Free energy of the spin-½ XYZ model on the CdSO₄ net at T = 10

The infinite CdSO₄ net has sites A and B in each cell (x,y,z). The bonds are A–A(0,1,0), A–B, A–B(0,0,−1), B–B(1,0,0) and their translates, where a bare letter means cell 0. Each site has Pauli matrices X, Y, Z, and H is the sum of −XᵢXⱼ − 2 YᵢYⱼ − 4 ZᵢZⱼ over bonds. Bound f = −T ln tr e^(−H/T) per site.

Bounds are rounded outwards (lower ones down, upper ones up). Gaps and their scale Δ come from the printed numbers, and Δ is rounded up.

Cover the lattice with copies of a tile of N sites. The product of their Gibbs states gives Nf ≤ −T ln tr e^(−H_tile/T) + ⟨cut bonds⟩ (Gibbs–Bogoliubov). For a lower bound, put bonds related by H's symmetries in one class, and divide each coupling in the tile by the share of its class that the tiles keep. H is then the mean of that tiling's symmetric images, and as f is concave in H, Nf is at least the scaled tile's free energy.

The tile 1 = A, 2 = B has these levels.
even number of ↓: on ↑↑, ↓↓, [−4, 1; 1, −4] gives −5, −3
odd number of ↓: on ↑↓, ↓↑, [4, −3; −3, 4] gives 1, 7
The trace is e^(1/2) + e^(3/10) + e^(−1/10) + e^(−7/10) ≈ 4.400, and the cut bonds average zero, so f ≤ −7.4080. It lacks a class of bond, and so gives no lower bound.

The tile 1 = A(0,−1,0), 2 = B(0,−1,0), 3 = A, 4 = B, repeated by (1,0,0), (0,2,0) and (0,0,1), has these levels.
even number of ↓: the characteristic polynomial has the factor E⁴ − 210E² − 576E + 945, and the levels are −12.579, −4 − √65, 4 − √73, −4.167, 1.156, −4 + √65, 4 + √73, 15.590
odd number of ↓: −7, 1 − 2√10, 2 − √41, −1 − 2√2, −1 + 2√2, 3, 1 + 2√10, 2 + √41
With them unrounded, the trace is e^(1.26) + e^(1.21) + e^(7/10) + e^(0.53) + e^(0.45) + … ≈ 21.226, so f ≤ −7.6380. Scaling 1–2, 3–4 by 2 and 1–3 by 4 makes the trace e^(3.31) + e^(3.25) + e^(2.24) + e^(2.03) + e^(1.35) + … ≈ 84.383, so f ≥ −11.0885.

These are the bounds from the most compact tiles found, with times that leave out that search.
N | bonds kept | f ≥ | f ≤ | time
2 | 1 of 4 | – | −7.4080 | <0.01 s
4 | 3 of 8 | −11.0885 | −7.6380 | <0.01 s
6 | 5 of 12 | −10.6575 | −7.7124 | <0.01 s
8 | 8 of 16 | −10.2111 | −7.8688 | 0.02 s

Now order the sites by z, then y, then x, then letter. Give each a shield, a few earlier sites, and let h be its bonds to earlier sites. By strong subadditivity, f is at least the mean over sites of ⟨h⟩ − T[S(site and shield) − S(shield)]. Each term alone is at least −T ln λmax(R), where R is e^(−h/T) traced over the site.
A has the earlier neighbours A(0,−1,0), B(0,0,−1), and R has eigenvalues 2.000, 2.170, 2.683, 2.811. Its shield then grows by B(−1,0,0), B(0,1,−1), B(0,2,−1).
B has the earlier neighbours A, B(−1,0,0), and R has eigenvalues 2.000, 2.170, 2.683, 2.811. Its shield then grows by B(0,−1,0), A(1,−1,0), B(1,0,−1).
So −5 ln(2.811 × 2.811) gives f ≥ −10.34. The Markov entropy decomposition instead minimizes that mean over density matrices that agree wherever their images under H's symmetries overlap, with shields grown to k sites. Its gap to the best tiling's f ≤ −7.8688 is given relative to Δ = 2.30, the most that the best lower bound lets f lie below −T ln 2.
k | unknown averages | f ≥ | gap/Δ | time
2 | 9 | −9.9465 | 90% | 0.06 s
3 | 63 | −9.4773 | 70% | 0.1 s
4 | 240 | −9.3282 | 63% | 0.5 s
5 | 1011 | −9.2220 | 59% | 7 s

These are some uncertified averages in the density matrices that attain those bounds, with a dash where none of them holds the sites.
average | k = 2 | k = 3 | k = 5
⟨XX⟩ on A, A(0,1,0) | −0.005 | 0.002 | 0.002
⟨YY⟩ on A, A(0,1,0) | 0.078 | 0.108 | 0.093
⟨ZZ⟩ on A, A(0,1,0) | 0.641 | 0.608 | 0.588
⟨XX⟩ on A, B | −0.005 | 0.001 | 0.002
⟨YY⟩ on A, B | 0.078 | 0.105 | 0.098
⟨ZZ⟩ on A, B | 0.641 | 0.609 | 0.581
⟨ZZ⟩ on A, B(−1,0,0) | 0.968 | 0.663 | 0.566
⟨ZZ⟩ on A(0,−1,0), B(−1,0,0) | – | 0.824 | 0.569
⟨ZZ⟩ on B(0,0,−1), B(−1,0,0) | – | 0.829 | 0.567

With translations as the only lattice symmetry, k = 4 gives −9.3481. For comparison, the high-temperature series −T ln 2 − 21T⁻¹ + 16T⁻² + (427/2)T⁻³ is no bound. It is set beside the bounds on f here.
T | k = 4 ≥ | tiles ≤ | series
40 | −28.258 | −27.982 | −28.238
20 | −14.966 | −14.362 | −14.846
10 | −9.329 | −7.868 | −8.658
5 | −8.098 | −5.105 | −5.318
5/2 | −8.068 | −4.314 | 6.091